Moment hierarchy for the spin-1 Heisenberg model on the triangular lattice

Spins 1 sit on the infinite triangular lattice. Its 2D cell has one site (A), and A(1,0) is A shifted by (1,0) cells. Each cell's three bonds are equivalent, with J = 1: A–A(1,0), A–A(0,1), A–A(1,−1).
H = Σ J Sᵢ·Sⱼ counts each bond once, with ħ = 1. Bound the ground-state energy per site, e.

Bounds and proved ranges are rounded outwards (lower ends down, upper ends up), and a tiny safety margin can shift even round values. Gaps and percentages come from the printed numbers.

Let c be the mean of ⟨S·S⟩ over the bonds. Then e = 3c. Squares give a first bound. Their four-spin terms cancel by S×S = iS, and an unbonded pair is given its extreme S·S.
Let S be A's spin, and L the sum over A(1,0), A(−1,0), A(0,1), A(0,−1), A(1,−1), A(−1,1). For U = −5S − L + iS×L and V = 5 + S·L,
  0 ≤ U†·U + V² = 75 + 27S·L + 3L².
On average S·L = 6c and L² ≤ 30 + 12c, so 198c ≥ −165.
Multiplying by 1/66 gives e ≥ −2.5000.

Any state bounds e from above. These repeat a unit along the given cell vectors, perhaps with commuting or disjoint gates on top, so that interval arithmetic can evaluate them on the infinite lattice.
optimized unit | repeated by | e ≤
three unentangled spins | (1,1) (1,−2) | −1.5 + 10⁻⁶
three spins with 9 commuting gates exp(−iθSᶻSᶻ), one a bond, in local axes | (1,1) (1,−2) | −1.7544
one 10-site and one 8-site cluster | (4,−2) (1,4) | −1.6937
one 10-site and one 8-site cluster joined by four 3-site and two 2-site gates | (3,0) (3,−6) | −1.7805

The matrix ⟨P†Q⟩ over any list of operators is positive semidefinite in every state. A ground state averaged over symmetries keeps its energy, so entries can be equated under translations and 12 point operations, and many vanish or coincide by spin symmetries and time reversal. Optimizing over the remaining entries, or moments, is a semidefinite program, whose dual certificate is verified in interval arithmetic. The list is centred on A, with 1 included, and reach is the sum of an operator's sites' distances from the centre, in bonds. For example, with A, A(1,0), A(−1,0) as sites 0 to 2, the matrix's real part, summed over components, includes
P \ Q | S₀ | S₁ | S₂ | iS₀×S₁ | iS₀×S₂
S₀ | 2 | c | c | −c | −c
S₁ | c | 2 | ⟨S₁·S₂⟩ | c | 0
S₂ | c | ⟨S₁·S₂⟩ | 2 | 0 | c
iS₀×S₁ | −c | c | 0 | 4 − c − ⟨(S₀·S₁)²⟩ | 2⟨S₁·S₂⟩ − Re⟨(S₀·S₁)(S₀·S₂)⟩
iS₀×S₂ | −c | 0 | c | 2⟨S₁·S₂⟩ − Re⟨(S₀·S₁)(S₀·S₂)⟩ | 4 − c − ⟨(S₀·S₂)²⟩

rung | operators added (how many) | moments | e ≥ | relative gap to −1.7805 | seconds
1 | Sᵢ to reach 1 (7) | 3 | −3.0001 | 68% | <0.1
2 | Sᵢ to reach 5 (91) | 35 | −3.0001 | 68% | <0.1
3 | Sᵢ·Sⱼ on bonds to reach 9 (210) | 175 | −3.0001 | 68% | 0.4
4 | Sᵢ×Sⱼ on bonds to reach 6 (90) | 286 | −2.0125 | 13% | 0.9
5 | rank-2 SᵢSⱼ on bonds to reach 9 (210) | 446 | −2.0125 | 13% | 2
6 | products of spins two steps apart to reach 3 (135) | 987 | −1.9371 | 8.8% | 4
7 | three-spin products to reach 2 (60) | 1205 | −1.9187 | 7.8% | 5
8 | Sᵢ·Sⱼ on bonds to reach 12 (342); Sᵢ×Sⱼ on bonds to reach 9 (210); rank-2 SᵢSⱼ on bonds to reach 13 (420); products of spins two steps apart to reach 4 (261); three-spin products to reach 3 (156) | 2604 | −1.8999 | 6.7% | 43
Rank 2 is the symmetric traceless part of the tensor product, and pairs two steps apart get all three products. Three-spin products live on connected triples, as Sᵢ(Sⱼ·Sₖ) and Sᵢ·(Sⱼ×Sₖ).

Starting from rung 7's −1.9187, each group of operators is either dropped or extended by one shell, and the extensions' gains were used to choose rung 8:
operators | e ≥ if dropped | next reach (how many) | moments | e ≥ if extended
Sᵢ | −1.9910 | 6 (127) | 1322 | −1.9175
Sᵢ·Sⱼ on bonds | −1.9508 | 10 (240) | 1244 | −1.9187
Sᵢ×Sⱼ on bonds | −1.9838 | 7 (132) | 1205 | −1.9158
rank-2 SᵢSⱼ on bonds | −1.9187 | 10 (240) | 1321 | −1.9187
products of spins two steps apart | −1.9482 | 4 (261) | 1464 | −1.9147
three-spin products | −1.9371 | 3 (156) | 1505 | −1.9094
Dropping Sᵢ costs most, 0.0723 or 52% of that rung's gap. Of the extensions that were run, that of three-spin products gains most, 0.0093 or 6.7% of that rung's gap.

Rung 8 raises the −2.5000 worked out above to −1.8999, with a separate certificate that isn't printed. So −1.8999 ≤ e ≤ −1.7805, which is 0.2805 to 0.3999 below the unentangled state's −1.5. Diagonalizing 12 sites with periods (3,0) (2,−4) gives an uncertified −1.9507, which the lower bound rules out for the infinite lattice. Minimizing and maximizing a mean under rung 7 and e ≤ −1.7805 bounds it too.
symmetry-averaged mean | rung 8, uncertified | proved range
S·S on A–A(1,1) (2 steps) | 0.788 | 0.267 to 0.981
S·S on A–A(2,0) (2 steps) | −0.307 | −0.559 to 0.295
S·S on A–A(2,1) (3 steps) | −0.399 | −0.587 to 0.007
S·S on A–A(3,0) (3 steps) | 0.692 | ≥ −0.341
S·S on A–A(2,2) (4 steps) | 0.748 | ≥ −0.381